Lower bounds from spin-reflection positivity for a 12-site piece of the square lattice in the extended Hubbard model

The sites, with one orbital each, lie on a square grid:

     1   2   3
 4   5   6   7   8   9
        10  11  12

The 15 nearest-neighbour bonds are 1–2–3, 4–5–6–7–8–9, 10–11–12, 1–5, 2–6, 3–7, 6–10, 7–11 and 8–12. The Hamiltonian is H = −t Σ hᵢⱼ + U Σ nᵢ↑nᵢ↓ + V Σ (nᵢ − 1)(nⱼ − 1), where hᵢⱼ = Σσ (c†ᵢσ cⱼσ + h.c.) hops along a bond. Here t = 1, U = 6 and V = 1.5 on the bonds, so energies are in units of t.

E(M) is the lowest energy of this finite lattice model with 12 electrons and Sᶻ = M, that is, with total spin at least M. We certify these energies and the spin gap.

Bounds are rounded outwards (lower ones down, upper ones up), unless marked ≈. Differences and percentages come from the printed numbers, and errors marked < are rounded up.

Sites 1, 3, 4, 6, 8 and 11 form one sublattice, against six in the other, and we start from half the difference, M = 0. Exchange particles and holes for the down spins, with a sign on one sublattice. A state becomes a 924×924 matrix W, indexed by the occupations a of six up electrons and b of six down holes. H acts as L(W) = TW + WT + D∘W, where T is the spinless hopping, ∘ multiplies entries, and D(a, b) = ½Σᵢⱼ Vᵢⱼ(aᵢ − bᵢ)(aⱼ − bⱼ) with Vᵢᵢ = 6. Moving one electron from site 1 to 2 costs D = 6 − 1.5 = 4.5. The matrix V has no eigenvalue below 1.68, so the cross term −a·Vb is minus a Gram matrix.

Replacing a Hermitian W by |W| can't raise that term and changes no other, so some lowest state has W₀ ⪰ 0 (Lieb). If W ≻ 0 and L(W) ⪰ eW, then E(0) tr(W₀W) = tr(W₀L(W)) ≥ e tr(W₀W). This matrix form of Barta's bound needs only 924×924 factorizations for 853,776 amplitudes. The one-electron levels are ±2.876, ±1.982, ±1.127, ±1.113, ±0.438 and ±0.319. W = 1 has L(W) = 2T, so the lowest six give e ≈ 2×(−7.855) = −15.710. The best determinant found gives −5.74858 and a converged Lanczos vector −6.77851. Errors below are measured from the latter, as shares of the correlation energy between the two, 1.02993.

The matrix exp(−βT) is a projected spin-density-wave state, and multiplying its entries by exp(−gD), a Jastrow factor, keeps it positive. With tr W² = 1 and δ = 10⁻⁷ added to the diagonal, the largest e and the Rayleigh quotient bracket E(0) (a dash is below −100):

β | g = 0 | g = 0.05 | g = 0.1 | g = 0.2 | g = 0.3
0.2 | [−10.5, −4.7] | [−11.3, −4.0] | [−12.0, −3.4] | [−13.2, −2.3] | [−14.0, −1.5]
0.4 | [−14.6, −6.02] | [−8.7, −5.86] | [−9.5, −5.3] | [−11.3, −4.0] | [−12.6, −2.8]
0.5 | [−31, −5.97] | [−9.7, −6.16] | [−8.6, −5.88] | [−10.6, −4.6] | [−12.1, −3.3]
1 | [–, −4.3] | [−38, −5.7] | [−13.0, −6.41] | [−8.8, −6.12] | [−10.5, −4.8]
2 | [–, −2.3] | [−65, −4.4] | [−26, −5.6] | [−11.6, −6.41] | [−10.8, −5.5]
5 | [–, −1.3] | [−82, −3.4] | [−39, −4.9] | [−27, −6.06] | [−26, −5.5]

The best lower bound here, at β = 0.5 and g = 0.1, errs by 177%, and the best upper bound, at β = 1 and g = 0.1, by 36%. Lanczos vectors grown from W = 1 needn't be positive, so δ is tuned for their lower bounds.

steps | least eigenvalue of W | δ | E(0) ≥ | error | E(0) ≤ | error
4 | −0.01 | 0.03 | −9.61 | 275% | −5.934 | 82%
8 | −0.004 | 0.03 | −8.60 | 177% | −6.575 | 20%
12 | −0.005 | 0.03 | −10.80 | 390% | −6.727 | 5.0%
16 | −0.001 | 0.01 | −10.52 | 363% | −6.767 | 1.1%
24 | −5×10⁻⁶ | 0.001 | −7.39 | 59% | −6.77833 | 0.017%
32 | 10⁻⁵ | 10⁻⁴ | −6.98 | 20% | −6.77851 | <0.0010%

After 113 Lanczos steps, W's eigenvalues begin 0.541, 0.397, 0.227, 0.193 and 0.189. With δ = 10⁻⁹ it proves −6.77853 ≤ E(0) ≤ −6.77851, in 11 s. Other sectors go the same way.

M | size of W | free electrons | E(M) ≥ | E(M) ≤ | E(M) − E(M − 1)
0 | 924 | −15.710 | −6.7786 | −6.7785 | –
1 | 792 | −15.072 | −6.5796 | −6.5795 | [0.1989, 0.1991]
2 | 495 | −14.196 | −6.1351 | −6.1350 | [0.4444, 0.4446]
3 | 220 | −11.970 | −5.2279 | −5.2278 | [0.9071, 0.9073]
4 | 66 | −9.716 | −4.1416 | −4.1415 | [1.0862, 1.0864]
5 | 12 | −5.752 | −2.4507 | −2.4506 | [1.6908, 1.6910]
6 | 1 | 0.000 | 0.0000 | 0.0000 | [2.4506, 2.4507]

So the ground state is a singlet, and the lowest state of higher spin is 0.1989 to 0.1991 above it, against 0.638 for free electrons.